Order of two Bloch levels at Γ in a hexagonal lattice with space group P3̄

A particle in the infinite continuum has H = −∇² + V, with

V = −0.2 C₁ + 0.2 C₂
C₁ = cos(x − z) + cos(y + z) + cos(x − y + z)
C₂ = cos(2x − y − z) + cos(x − 2y + z) + cos(x + y + z)

The coordinates are the phases bᵢ·r of the cell's reciprocal basis, so ∇² = ∂x² + ∂x∂y + ∂y² + 0.25∂z², with energies in units of ħ²b₁²/2m. Reciprocal vectors G = (h, j, l) have integer entries, and |G|² = h² + hj + j² + 0.25l².

At Bloch vector k = (0, 0, 0), sector A is even under (x, y, z) → (y, −x + y, −z). Sector B is odd under (y, −x + y, −z). Bound their lowest levels, E_A and E_B, and Δ = E_B − E_A.

Bounds are rounded outwards (lower ones down, upper ones up), and each term in a sum's upper bound is rounded up. Percentages, and bounds on Δ for this V, come from the printed numbers.

Term by term V ≥ −(0.2×3 + 0.2×3) = −1.2, and subdividing the cell proves V ≥ v = −1.04.

Sector A has symmetrized waves of kinetic energy 0, 0.25, 1, …, of which three are needed.

function | kinetic energy t | mean square
f₁ = 1 | 0 | 1
f₂ = cos(x − z) + cos(y + z) + cos(x − y + z) | 1.25 | 3/2
f₃ = cos(2x − y − z) + cos(x − 2y + z) + cos(x + y + z) | 3.25 | 3/2

C₁f₁ = f₂
C₂f₁ = f₃
Vf₁ = −0.2 f₂ + 0.2 f₃

So f₁ has energy θ = 0, and squared couplings (after normalization) w₂ = 0.2²×(3/2) = 0.06 and w₃ = 0.2²×(3/2) = 0.06. W = V − v is nonnegative with mean 1.04 in f₁, so Cauchy–Schwarz gives W ≥ |Wf₁⟩⟨Wf₁|/⟨f₁, Wf₁⟩ (Aronszajn). This rank-one term lifts the lowest level of −∇² + v from −1.04 to at least E, for any E between that and the next level, −0.79, at which Σ w/(t + v − E) ≤ 1.04²/(E + 1.04) − 1.04. At E = −0.8 the left side is 0.06/1.01 + 0.06/3.01 ≤ 0.060 + 0.020 = 0.080 and the right is at least 3.466, so E_A ≥ −0.8. V averages 0 in f₂, so f₁ + u f₂ has energy (−0.6 u + 1.875 u²)/(1 + 1.5 u²), and u = 0.15 gives E_A ≤ −0.04.

Sector B starts at t = 0.25, 1, 1, …, of which five are needed.

function | t | mean square
g₁ = sin z | 0.25 | 1/2
g₂ = sin x − sin y − sin(x − y) | 1 | 3/2
g₃ = sin(x − 2z) − sin(y + 2z) − sin(x − y + 2z) | 2 | 3/2
g₄ = sin(2x − y) − sin(x − 2y) − sin(x + y) | 3 | 3/2
g₅ = sin(2x − y − 2z) − sin(x − 2y + 2z) − sin(x + y + 2z) | 4 | 3/2

C₁g₁ = (1/2) g₂ − (1/2) g₃
C₂g₁ = (1/2) g₄ − (1/2) g₅
Vg₁ = −0.1 g₂ + 0.1 g₃ + 0.1 g₄ − 0.1 g₅

Here θ = 0.25, and w₂ = 0.1²×3 = 0.03, w₃ = 0.1²×3 = 0.03, w₄ = 0.1²×3 = 0.03 and w₅ = 0.1²×3 = 0.03. Now W has mean 1.04, and E = −0.11 lies between −0.79 and −0.04. The sum is 0.03/0.07 + 0.03/1.07 + 0.03/2.07 + 0.03/3.07 ≤ 0.429 + 0.029 + 0.015 + 0.010 = 0.483, against 1.04²/0.68 − 1.04 ≥ 0.55, so E_B ≥ −0.11. V averages 0 in g₂, so g₁ + u g₂ has energy (0.25 − 0.6 u + 3 u²)/(1 + 3 u²), and u = 0.13 gives E_B ≤ 0.22.

So far −0.07 ≤ Δ ≤ 1.02, which leaves the order open. Now let P project on a sector's n functions of least kinetic energy, listed above or not. Ritz's upper bound ignores the rest. Schur's lower bound keeps the couplings to them, but lowers V to −1.04 among them. Aronszajn's lowers W = V + 1.04 ≥ 0 to WP(PWP)⁻¹PW, and also bounds the second level, which Temple's inequality needs.

sector | n | Ritz (upper) | Schur | Aronszajn | Temple | (upper − best lower)/splitting | time
A | 1 | 0.00 | −0.80 | −0.80 | no bound | 335% | 4 ms
A | 4 | 0.00 | −0.19 | −0.16 | −0.82 | 67% | 4 ms
A | 9 | −0.047 | −0.076 | −0.074 | −0.340 | 11% | 4 ms
A | 20 | −0.06644 | −0.06699 | −0.06698 | −0.07839 | 0.23% | 5 ms
A | 45 | −0.066863 | −0.066902 | −0.066901 | −0.068206 | 0.016% | 9 ms
A | 105 | −0.06689727 | −0.06689736 | −0.06689736 | −0.06690270 | 3.8×10⁻⁵% | 23 ms
B | 1 | 0.25 | −0.14 | −0.11 | no bound | 151% | 4 ms
B | 3 | 0.212 | 0.041 | 0.112 | no bound | 42% | 3 ms
B | 7 | 0.192 | 0.162 | 0.163 | 0.068 | 12% | 4 ms
B | 17 | 0.1729 | 0.1713 | 0.1714 | 0.1624 | 0.63% | 5 ms
B | 38 | 0.171762 | 0.171690 | 0.171691 | 0.170728 | 0.030% | 7 ms
B | 90 | 0.1717001 | 0.1716979 | 0.1716979 | 0.1716501 | 0.00092% | 17 ms

Hence 0.23859517 ≤ Δ ≤ 0.23859746, and A is lower. Among all the levels at this k (uncertified), E_A is band 1 and E_B is band 2.

First-order perturbation theory gives Δ = 0.25. Second order gives 0 − 0.06/1.25 − 0.06/3.25 ≈ −0.06646 for A, which is provably too high, by about 0.18% of |Δ|. For B it gives 0.25 − 0.03/0.75 − 0.03/1.75 − 0.03/2.75 − 0.03/3.75 ≈ 0.17395, which is provably too high, by about 0.94% of |Δ|.

By Hellmann–Feynman, ⟨C⟩ is a level's slope in that term's amplitude. Every term has mean 0 in f₁ and g₁. The means in the converged states are uncertified, and the last column is proved.

term | mean in state A | in state B | Δ without the term
C₁ | 0.48 | 0.60 | [0.249, 0.250]
C₂ | −0.19 | −0.20 | [0.240, 0.241]